A sum of squares for the XY model on a trigonal bipyramid

Each site has a spin ½ with Pauli matrices X, Y, Z, and a string is a product of these. Enclose the lowest eigenvalue E₀ of
  (a) H = X₁X₂ + X₁X₃ + X₁X₄ + X₁X₅ + X₂X₃ + X₂X₄ + X₂X₅ + X₃X₄ + X₃X₅ + 2Y₁Y₂ + 2Y₁Y₃ + 2Y₁Y₄ + 2Y₁Y₅ + 2Y₂Y₃ + 2Y₂Y₄ + 2Y₂Y₅ + 2Y₃Y₄ + 2Y₃Y₅
  (b) H = 2X₁X₂ + 2X₁X₃ − X₁X₄ − X₁X₅ + 2X₂X₃ − X₂X₄ − X₂X₅ − X₃X₄ − X₃X₅ − Y₁Y₂ − Y₁Y₃ − 2Y₁Y₄ − 2Y₁Y₅ − Y₂Y₃ − 2Y₂Y₄ − 2Y₂Y₅ − 2Y₃Y₄ − 2Y₃Y₅

Bounds are rounded outwards (lower ones down, upper ones up). Unless stated otherwise, percentages come from the rounded numbers as printed.

(a) Giving each term its own lowest eigenvalue, E₀ ≥ −27. The aim is to write the energy as a constant plus squares A†A, whose means cannot be negative. H is unchanged by the site permutations (1 2 3), (1 2) and (4 5). Average the ground state over the group that these generate, and write ≃ between operators that then have equal means. Then H ≃ 3X₁X₂ + 6X₁X₄ + 6Y₁Y₂ + 12Y₁Y₄. In A†A, two strings with real coefficients leave a cross term only if they commute, and a relative factor i reverses that. Take
  A₁ = 7 + X₁X₂ + 2X₁X₄ + 4Y₁Y₃ + 4Y₁Y₄ + 2Y₂Y₃ + 3Y₂Y₄ + 6Y₃Y₄ + iZ₂Y₃X₄ − 2iY₁X₂Z₄
    A₁†A₁ = 140 + 14X₁X₂ + 28X₁X₄ + 104Y₁Y₃ + 104Y₁Y₄ + 64Y₂Y₃ + 66Y₂Y₄ + 128Y₃Y₄ + 16X₂X₄ + 12X₁X₂Y₃Y₄ + 10X₁Y₂Y₃X₄ − 12Z₁Z₄ + 40Y₁Y₂ + 36Y₁Y₂Y₃Y₄ + 12Z₂Z₄ + 24Y₁X₂Y₃X₄ ≃ 140 + 14X₁X₂ + 44X₁X₄ + 208Y₁Y₂ + 298Y₁Y₄ + 12Y₁X₂X₃Y₄ + 34Y₁Y₂X₃X₄ + 36Y₁Y₂Y₃Y₄
  A₂ = 5 + 4X₁X₂ + 3X₁X₃ + 5X₁X₄ + 3Y₁Y₂ + 3Y₁Y₃ + 6Y₁Y₅ − 3Y₂Y₃ + iZ₁X₂Y₃ − 2iY₁Z₂X₄ − 2iY₁Z₃X₄ + iY₂Z₃X₄ + 3iZ₂Y₃X₄
    A₂†A₂ = 157 + 34X₁X₂ + 30X₁X₃ + 50X₁X₄ + 8Y₁Y₂ + 8Y₁Y₃ + 60Y₁Y₅ − 12Y₂Y₃ + 30X₂X₃ + 70X₂X₄ − 10Z₁Z₂ + 16Z₁X₂Z₃X₄ − 26X₁Z₂Z₃X₄ + 4X₁Y₂Y₃X₄ + 48X₃X₄ + 2Z₁Z₃ + 10Z₁Z₂X₃X₄ − 20Y₁X₂Y₃X₄ + 36Y₂Y₅ + 36Y₃Y₅ − 18Y₁Y₂X₃X₄ − 36Y₁Y₂Y₃Y₅ − 12X₁X₂Y₃Y₅ − 4X₁X₂X₃X₄ + 8Z₂Z₃ ≃ 157 + 94X₁X₂ + 168X₁X₄ + 4Y₁Y₂ + 132Y₁Y₄ − 34Y₁Y₂X₃X₄ − 36Y₁Y₂Y₃Y₄ − 12Y₁X₂X₃Y₄ − 4X₁X₂X₃X₄
Let W = A₁†A₁ + A₂†A₂, and compare it with the energy term by term:
operator | coefficient in W | in 36H
X₁X₂ | 14 + 94 = 108 | 108
X₁X₄ | 44 + 168 = 212 | 216
Y₁Y₂ | 208 + 4 = 212 | 216
Y₁Y₄ | 298 + 132 = 430 | 432
Y₁X₂X₃Y₄ | 12 − 12 = 0 | 0
Y₁Y₂X₃X₄ | 34 − 34 = 0 | 0
Y₁Y₂Y₃Y₄ | 36 − 36 = 0 | 0
X₁X₂X₃X₄ | −4 | 0
1 | 140 + 157 = 297 | 0
So 36H ≃ W − 297 + 4X₁X₄ + 4Y₁Y₂ + 2Y₁Y₄ + 4X₁X₂X₃X₄. As ⟨W⟩ ≥ 0 and no string's mean exceeds 1 in size, E₀ ≥ (−297 − 4 − 4 − 2 − 4)/36 = −311/36 ≥ −8.6389.

For an upper bound, take these blocks side by side (unnormalized, with Z = 1 on ↑):
  −2i|↑↑⟩ − 3|↑↓⟩ + 3|↓↑⟩ − 2i|↓↓⟩ on sites 1 and 5, with ⟨X₁⟩ = ⟨X₅⟩ = 0, ⟨Y₁⟩ = 12/13, ⟨Y₅⟩ = −12/13, ⟨X₁X₅⟩ = −5/13, ⟨Y₁Y₅⟩ = −1
  |↑↓⟩ − |↓↑⟩ on sites 2 and 3, with ⟨X₂⟩ = ⟨Y₂⟩ = ⟨X₃⟩ = ⟨Y₃⟩ = 0, ⟨X₂X₃⟩ = ⟨Y₂Y₃⟩ = −1
  |↑⟩ − i|↓⟩ on site 4, with ⟨X₄⟩ = 0, ⟨Y₄⟩ = −1
A term's mean is the product of its parts' means in the blocks. This gives ⟨H⟩ = −5/13 − 1 + 2·(12/13)·(−1) + 2·(−1) + 2·(−1) = −94/13 ≤ −7.2307.

Hence −8.6389 ≤ E₀ ≤ −7.2307, a gap of 19% of the trial energy's depth below the spectrum's mean (at 0). Numerically (uncertified) E₀ ≈ −7.4721, so the lower bound has 83% of the slack. Of the unrounded lower bound's slack in the ground state, in shares rounded to add up, the squares in turn hold 27%, 41%, and the leftover terms 32%.

(b) Term by term, E₀ ≥ −27. Average as before. Then H ≃ 6X₁X₂ − 6X₁X₄ − 3Y₁Y₂ − 12Y₁Y₄. Take
  A₁ = Y₁Y₅ − Y₂Y₅
    A₁² = 2 − 2Y₁Y₂
  A₂ = 8 + 2X₁X₂ + 2X₂X₃ − 3X₂X₄ − 8Y₂Y₅
    A₂² = 145 + 32X₁X₂ + 32X₂X₃ − 48X₂X₄ − 128Y₂Y₅ + 8X₁X₃ − 12X₁X₄ − 12X₃X₄ ≃ 145 + 72X₁X₂ − 72X₁X₄ − 128Y₁Y₄
Let W = 18A₁² + A₂²:
operator | in W | in 12H
X₁X₂ | 72 | 72
X₁X₄ | −72 | −72
Y₁Y₂ | 18·(−2) = −36 | −36
Y₁Y₄ | −128 | −144
1 | 18·2 + 145 = 181 | 0
So 12H ≃ W − 181 − 16Y₁Y₄. Thus E₀ ≥ (−181 − 16)/12 = −197/12 ≥ −16.4167.

For an upper bound, take these blocks side by side:
  4|↑↑↑⟩ + 3i|↑↑↓⟩ + 3i|↑↓↑⟩ − 3|↑↓↓⟩ + 3i|↓↑↑⟩ − 3|↓↑↓⟩ − 3|↓↓↑⟩ − 4i|↓↓↓⟩ on sites 1, 2 and 3, with ⟨X₁⟩ = ⟨X₂⟩ = ⟨X₃⟩ = 0, ⟨Y₁⟩ = ⟨Y₂⟩ = ⟨Y₃⟩ = ⟨Y₁Y₂⟩ = ⟨Y₁Y₃⟩ = ⟨Y₂Y₃⟩ = 42/43, ⟨X₁X₂⟩ = ⟨X₁X₃⟩ = ⟨X₂X₃⟩ = −6/43
  |↑⟩ + i|↓⟩ on site 4, with ⟨X₄⟩ = 0, ⟨Y₄⟩ = 1
  |↑⟩ + i|↓⟩ on site 5, with ⟨X₅⟩ = 0, ⟨Y₅⟩ = 1
This gives ⟨H⟩ = 2·(−6/43) + 2·(−6/43) + 2·(−6/43) − 42/43 − 42/43 − 2·(42/43) − 2·(42/43) − 42/43 − 2·(42/43) − 2·(42/43) − 2·(42/43) − 2·(42/43) = −666/43 ≤ −15.4883.

Hence −16.4167 ≤ E₀ ≤ −15.4883, a gap of 6.0% of the trial energy's depth below the spectrum's mean (at 0). Numerically E₀ ≈ −15.7326, so the lower bound has 74% of the slack. The squares hold 17%, 76%, and the leftover terms 7%.